Local energies for the quantum Fredrickson–Andersen model on a square

The bonds ⟨ij⟩ are 1–2, 1–4, 2–3, 3–4. Each site is 0 or 1 (excited, at energy δ), and at least one is excited. A site flips with amplitude −g times its number of excited neighbours. Enclose the lowest eigenvalue E₀ for
  (a) g = 1; δ = 4
  (b) g = 1; δ = −4

Bounds are rounded outwards (lower ones down, upper ones up). Percentages come from the rounded numbers as printed.

(a) No off-diagonal element is positive, so by Perron–Frobenius some ground state is nonnegative and has every symmetry. Up to the site permutations (1 2 3 4) and (1 3), the amplitudes (with their weights) are ψ₁ on 1000 (4), ψ₂ on 1100 (4), ψ₃ on 1010 (2), ψ₄ on 1110 (4), ψ₅ on 1111 (1). The weight w counts the configurations that share an amplitude. H is symmetric for the squared norm Σ wψ², and ⟨H⟩ = Σ wψ(Hψ)/Σ wψ². On the amplitudes, H acts as
  (Hψ)₁ = 4ψ₁ − 2ψ₂
  (Hψ)₂ = −2ψ₁ + 8ψ₂ − 2ψ₄
  (Hψ)₃ = 8ψ₃ − 4ψ₄
  (Hψ)₄ = −2ψ₂ − 2ψ₃ + 12ψ₄ − 2ψ₅
  (Hψ)₅ = −8ψ₄ + 16ψ₅
The row sums are 2, 4, 4, 6, 8, so E₀ ≥ 2 (Gershgorin).

For any positive ψ, the lowest level is a weighted average of the entry-by-entry ratios Hψ/ψ, as the overlap of ψ with that nonnegative ground state shows. So the least ratio is a lower bound (Barta), while ⟨H⟩ is an upper bound. ψ = (4, 2, 1, 1, 1) gives Hψ = (12, 6, 4, 4, 8), with ratios 3, 3, 4, 4, 8. The least gives E₀ ≥ 3, and ⟨H⟩ = (192 + 48 + 8 + 16 + 8)/(64 + 16 + 2 + 4 + 1) = 272/87 ≤ 3.1265.

ψ = (68, 32, 9, 11, 7) gives Hψ = (208, 98, 28, 36, 24), with ratios of about 3.06, 3.06, 3.11, 3.27, 3.43. The least gives E₀ ≥ 52/17 ≥ 3.0588, and ⟨H⟩ = (56576 + 12544 + 504 + 1584 + 168)/(18496 + 4096 + 162 + 484 + 49) ≤ 3.0651.

Hence 3.0588 ≤ E₀ ≤ 3.0651, a gap of 0.67% of the trial energy's depth below the best unsymmetrized configuration (at 4). Numerically (uncertified) E₀ ≈ 3.06477, so the lower bound has 95% of the slack.

(b) Now
  (Hψ)₁ = −4ψ₁ − 2ψ₂
  (Hψ)₂ = −2ψ₁ − 8ψ₂ − 2ψ₄
  (Hψ)₃ = −8ψ₃ − 4ψ₄
  (Hψ)₄ = −2ψ₂ − 2ψ₃ − 12ψ₄ − 2ψ₅
  (Hψ)₅ = −8ψ₄ − 16ψ₅
The row sums are −6, −12, −12, −18, −24, so E₀ ≥ −24.

ψ = (1, 1, 1, 2, 5) gives Hψ = (−6, −14, −16, −38, −96), with ratios −6, −14, −16, −19, −19.2. The least gives E₀ ≥ −96/5 = −19.2, and ⟨H⟩ = (−24 − 56 − 32 − 304 − 480)/(4 + 4 + 2 + 16 + 25) = −896/51 ≤ −17.5686.

ψ = (1, 2, 3, 7, 19) gives Hψ = (−8, −32, −52, −132, −360), with ratios of about −8, −16, −17.33, −18.86, −18.95. The least gives E₀ ≥ −360/19 ≥ −18.9474, and ⟨H⟩ = (−32 − 256 − 312 − 3696 − 6840)/(4 + 16 + 18 + 196 + 361) ≤ −18.7159.

ψ = (1, 6, 11, 29, 82) gives Hψ = (−16, −108, −204, −546, −1544), with ratios of about −16, −18, −18.55, −18.83, −18.83. The least gives E₀ ≥ −772/41 ≥ −18.8293, and ⟨H⟩ = (−64 − 2592 − 4488 − 63336 − 126608)/(4 + 144 + 242 + 3364 + 6724) ≤ −18.8096.

Hence −18.8293 ≤ E₀ ≤ −18.8096, a gap of 0.70% of the trial energy's depth below the best unsymmetrized configuration (at −16). Numerically E₀ ≈ −18.8111, so the lower bound has 92% of the slack.